A particle in a convex pentagon

The vertices are A(0, 0), B(3, 0), C(3, 2), D(1, 2) and E(0, 1). Bound the lowest eigenvalue λ of the continuum −∇² with hard walls.

Bounds are rounded outwards (lower ones down, upper ones up), and mean energies are rounded up. Gaps and errors come from the printed bounds.

Each side has a linear function d that vanishes on it, and a point's distance from it is d/|∇d|.

side | function | length | value at (3/2, 1) | length/distance
AB | d₁ = y | 3 | 1 | 3
BC | d₂ = 3 − x | 2 | 3/2 | 4/3
CD | d₃ = 2 − y | 2 | 1 | 2
DE | d₄ = x + 1 − y | √2 | 3/2 | 4/3
EA | d₅ = x | 1 | 3/2 | 2/3

The area is S = 5.5, the perimeter P = 9.4142, and the last column adds up to Q = 8.3333. As d₁ + d₃ = 2, the inradius is R ≤ 2/(1 + 1) ≤ 1.000. With j = 2.4048255… the first zero of J₀, the classical inequalities for convex regions give:

name | inequality | bound
Hersch | λ ≥ (π/2R)² | 2.467
Makai | λ ≥ (πP/4S)² | 1.807
Faber–Krahn | λ ≥ πj²/S | 3.303
Pólya–Szegő | λ ≤ j²Q/2S | 4.382
Pólya | λ ≤ (πP/2S)² | 7.230

Next, |∇ψ|² = (∂yψ)² + (∂xψ)². The longest chords in these directions are 2×(0, 1) (between D and (1, 0)) and 3×(1, 0) (between E and (3, 1)). On a chord t×v, the squared derivative along v costs at least π²/t², so λ ≥ π²(1/4 + 1/9) ≥ 3.564.

Barta's bound is the infimum of −∇²φ/φ for a positive φ. With φ = d₁ d₂ d₃^0.9 d₄^0.1 d₅^0.9 that ratio is

0.09/d₃² + 0.18/d₄² + 0.09/d₅² + 1.8/(d₁d₃) + 0.2/(d₁d₄) + 0.2/(d₂d₄) + 1.8/(d₂d₅) − 0.18/(d₃d₄) − 0.18/(d₄d₅).

Exact Bernstein coefficients on 10 triangles show it to be at least 2.82. At (1.6, 1), where d = (1, 1.4, 1, 1.6, 1.6), it is 2.831. This bound is below Faber–Krahn's.

Crouzeix–Raviart elements prove λ₂ ≥ 7.54, so Temple's bound is mean − variance/(7.54 − mean). The trial states are d₁d₂d₃d₄d₅ times a polynomial. The mean energy and variance below belong to the polynomial that is best for Temple, and Rayleigh's upper bound has its own.

degree | terms | mean | variance | Temple | Rayleigh | gap/Rayleigh | time
0 | 1 | 4.445 | 8.523 | 1.691 | 4.445 | 62% | 4 ms
1 | 3 | 3.999 | 2.63 | 3.256 | 3.953 | 18% | 5 ms
2 | 6 | 4.190 | 2.283 | 3.508 | 3.868 | 9.3% | 6 ms
4 | 15 | 4.610 | 2.677 | 3.696 | 3.836 | 3.6% | 10 ms
6 | 28 | 4.6067 | 2.56 | 3.733 | 3.829 | 2.5% | 20 ms
8 | 45 | 4.5702 | 2.43 | 3.751 | 3.8269 | 2.0% | 40 ms

Lehmann–Goerisch with 351 quintic finite-element functions gives 3.825456 ≤ λ ≤ 3.825464. Measured from the latter, Temple's error at degree 8 is about 52 times Rayleigh's. At E, with 135.0°, ψ grows as r^1.33, but these polynomials as r².